The mixture A₄BC in a one-dimensional trap, with Gaussian forces

Four bosons A of mass 6, one particle B of mass 2 and one particle C of mass 1 move in ℝ, each with p²/2m + ½mx² (ħ = ω = 1). A pair at distance r has V = −0.5 exp(−r²/2.25) for AA, V = −exp(−r²/2.25) for AB, V = −exp(−r²/2.25) for AC and V = −exp(−r²/2.25) for BC. E is the ground-state energy.

Bounds, including those on the pairs' levels, are rounded outwards (lower ones down, upper ones up). The gap and percentages come from the printed numbers.

The total mass is 24 + 2 + 1 = 27. Post's identity makes H − 1/2 a sum of pair terms ½wp² + ½kr² + V, with k = mm′/27 and w = (m + m′)²/(27mm′). Bazley's projection certifies their levels.
pair | number | k | w | √(wk) | first order | level ≥
AA | 6 | 4/3 | 4/27 | 0.4444 | 0.2222 − 0.4666 | −0.2463
AB | 4 | 4/9 | 16/81 | 0.296296 | 0.1481 − 0.8783 | −0.7539
AC | 4 | 2/9 | 49/162 | 0.25926 | 0.1296 − 0.8115 | −0.7295
BC | 1 | 2/27 | 1/6 | 0.1111 | 0.0556 − 0.7746 | −0.8124
So E ≥ 0.5 − 6 × 0.2463 − 4 × 0.7539 − 4 × 0.7295 − 0.8124 = −7.7238.

The internal kinetic energy of A₄ can be reshared, since any normalized mix of pᵢ − P/N, pⱼ − P′/N′ and two species' relative momentum is conjugate to r, with P and P′ their total momenta. A share s from N bosons of total mass M gives like pairs w = 4s/M, and n unlike pairs √w = Σ√(s(N − 1)²/Mn) + √((M + M′)²/27MM′n). A gives 0.78 (was 8/9) to AA, 0.13 (was 2/27) to AB and 0.09 (was 1/27) to AC (0.26 s to optimize).
pair | w, rounded down | √(wk) | first order | level ≥
AA | 0.78 × 1/6 ≥ 0.13000 | 0.4163 | 0.2082 − 0.4685 | −0.2622
AB | [√(0.13 × 3/32) + √(169/1296)]² ≥ 0.22231 | 0.3143 | 0.1572 − 0.8723 | −0.7396
AC | [√(0.09 × 3/32) + √(625/2592)]² ≥ 0.33977 | 0.2748 | 0.1374 − 0.8033 | −0.7145
BC | 1/6 ≥ 0.16666 | 0.1111 | 0.0556 − 0.7746 | −0.8125
Now E ≥ 0.5 − 6 × 0.2622 − 4 × 0.7396 − 4 × 0.7145 − 0.8125 = −7.7021.

From above take exp(−½Σar²), with a = 1.5 for AA, 0.71 for AB, 0.43 for AC and 0.24 for BC. A pair has ⟨r²⟩ = (1/2)R and ⟨exp(−r²/2.25)⟩ = (1 + R/2.25)^(−1/2), where R is its resistance in a network of conductances a. Modes within A have stiffness 4 × 1.5 + 1 × 0.71 + 1 × 0.43 = 7.14. Energies are rounded up.
pair | R | (1/4)a(1/m + 1/m′) | (1/4)kR | ⟨V⟩ | all such pairs
AA | 2/7.14 ≈ 0.280112 | 0.12500 | 0.09338 | −0.47151 | −1.51878
AB | (3/4)/7.14 + 1/3.0506 ≈ 0.43285 | 0.11834 | 0.04810 | −0.91578 | −2.99736
AC | (3/4)/7.14 + 1/1.941 ≈ 0.6202 | 0.12542 | 0.03446 | −0.88539 | −2.90204
BC | 1/1.31123 ≈ 0.76264 | 0.09000 | 0.01413 | −0.86420 | −0.76007
With the centre of mass, E ≤ −7.6782.

So −7.7021 ≤ E ≤ −7.6782. The gap 0.0239 is 0.22% of the trial state's Σ|⟨V⟩| = 10.9, and resharing closed 48% of Post's. Gaussians of the unrounded widths overshoot the reshared levels by totals of 0.0006 for AA, 0.0013 for AB, 0.0021 for AC and 0.0171 for BC, leaving 0.0028 for the trial state's extra kinetic energy and rounding.

Changing only AB gives:
V for AB | A's share to AB | Post | reshared | upper
exp(−r²/2.25) | 0.012 | −0.875 | −0.837 | −0.641
−0.5 exp(−r²/2.25) | 0.09 | −5.901 | −5.886 | −5.855
−2 exp(−r²/2.25) | 0.2 | −11.435 | −11.389 | −11.370